Is there a gap in a qubit chain with the moves 001 ↔ 100 and 011 ↔ 110?

Each site of an infinite chain has the states |0⟩, |1⟩, and H = Σhᵢ, where hᵢ acts on 3 consecutive sites as P₁ + P₂, with orthogonal projectors on
P₁: 2|001⟩ − 3|100⟩
P₂: |011⟩ + |110⟩
Bound Δ, the infimum of the positive spectrum over all finite defects and domain walls between zero-energy states.

Lower bounds on the levels εₘ are rounded down.

The moves conserve the count N(1). Up to period 3, the repeating patterns on which no term acts are 0, 1 and 01.

On 4 sites, h₁+h₂ splits the strings on which it acts into connected classes:
0001 0100 (and 3 more with this spectrum): [[4,−6], [−6,9]]/13, eigenvalues 0, 1
0011 0110 1001 1100: [[21,13,−12,0], [13,26,0,13], [−12,0,26,−12], [0,13,−12,31]]/26, characteristic polynomial (x − 1)²(676x² − 1352x + 25), eigenvalues (26 − √651)/26, 1 (×2), (26 + √651)/26

On 5 sites, h₁+h₂+h₃ has these classes:
00001 00100 10000 (and 1 more with this spectrum): [[4,−6,0], [−6,13,−6], [0,−6,9]]/13, eigenvalues 0, 7/13, 19/13
00010 01000 (and 1 more with this spectrum): [[4,−6], [−6,9]]/13, eigenvalues 0, 1
00011 00110 01001 01100 10010 11000: [[21,13,−12,0,0,0], [13,34,0,13,−12,0], [−12,0,26,−12,0,0], [0,13,−12,44,0,13], [0,−12,0,0,26,−12], [0,0,0,13,−12,31]]/26, characteristic polynomial (13x − 7)(x − 1)(13x − 19)(338x³ − 1352x² + 1280x − 25), eigenvalues 0.0199, 7/13, 1, 19/13, …
00111 01101 10011 10110 11001 11100: [[21,13,−12,0,0,0], [13,26,0,0,13,0], [−12,0,39,13,−12,0], [0,0,13,26,0,13], [0,13,−12,0,39,−12], [0,0,0,13,−12,31]]/26, characteristic polynomial (2x − 1)(x − 1)(2x − 3)(676x³ − 2704x² + 2585x − 50), eigenvalues 0.0197, 1/2, 1, 3/2, …
01011 01110 11010 (and 1 more with this spectrum): [[1,1,0], [1,2,1], [0,1,1]]/2, eigenvalues 0, 1/2, 3/2

Lower bounds. Let εₘ be the least nonzero level of m consecutive terms with open ends. Terms more than 2 apart commute, so their products are ≥ 0, and ‖h‖ ≤ 1. Squaring the block and adding its translates, as Knabe did, then gives Δ ≥ (mεₘ − 2²)/(m − 2), which no length below makes positive. A semidefinite program also looks for a γ for which H² − γH splits into positive m-term pieces and positive distant products, so Δ ≥ γ.
m | largest matrix | εₘ ≥ | in the class of | unknowns in the program | γ | seconds
3 | 6 | 0.0197 | 00111 | 14 | fails (≈ −0.031) | 0.02
4 | 9 | 0.0182 | 001011 | 56 | fails (≈ −0.0079) | 0.02
5 | 18 | 0.0185 | 0010111 | 204 | fails (≈ −0.00051) | 0.05
6 | 36 | 0.0153 | 00101011 | – | not run | 0.02
7 | 60 | 0.0154 | 001010111 | – | not run | 0.03
8 | 100 | 0.0125 | 0010101011 | – | not run | 0.05
9 | 200 | 0.0126 | 00101010111 | – | not run | 0.1

Upper bounds. H maps a finite defect in such patterns only to other shapes and positions of it, and any positive level among these is at least Δ (z is the Bloch phase per step, tried at ±1). A search of dozens of defects for low levels gave these examples:
- …000 1 000… only hops, in steps of 2. On it 13H = 13 − 6z − 6z⁻¹. At z = 1 this is 1/13.
- …111 0 111… only hops, in steps of 2. On it 2H = 2 + z + z⁻¹. Its rank is 0 at z = −1 but 1 at z = 1. So a band rises continuously from zero, as about 2.0 times the squared change in wave number.

Hence Δ = 0, and no block of any length could give a positive bound.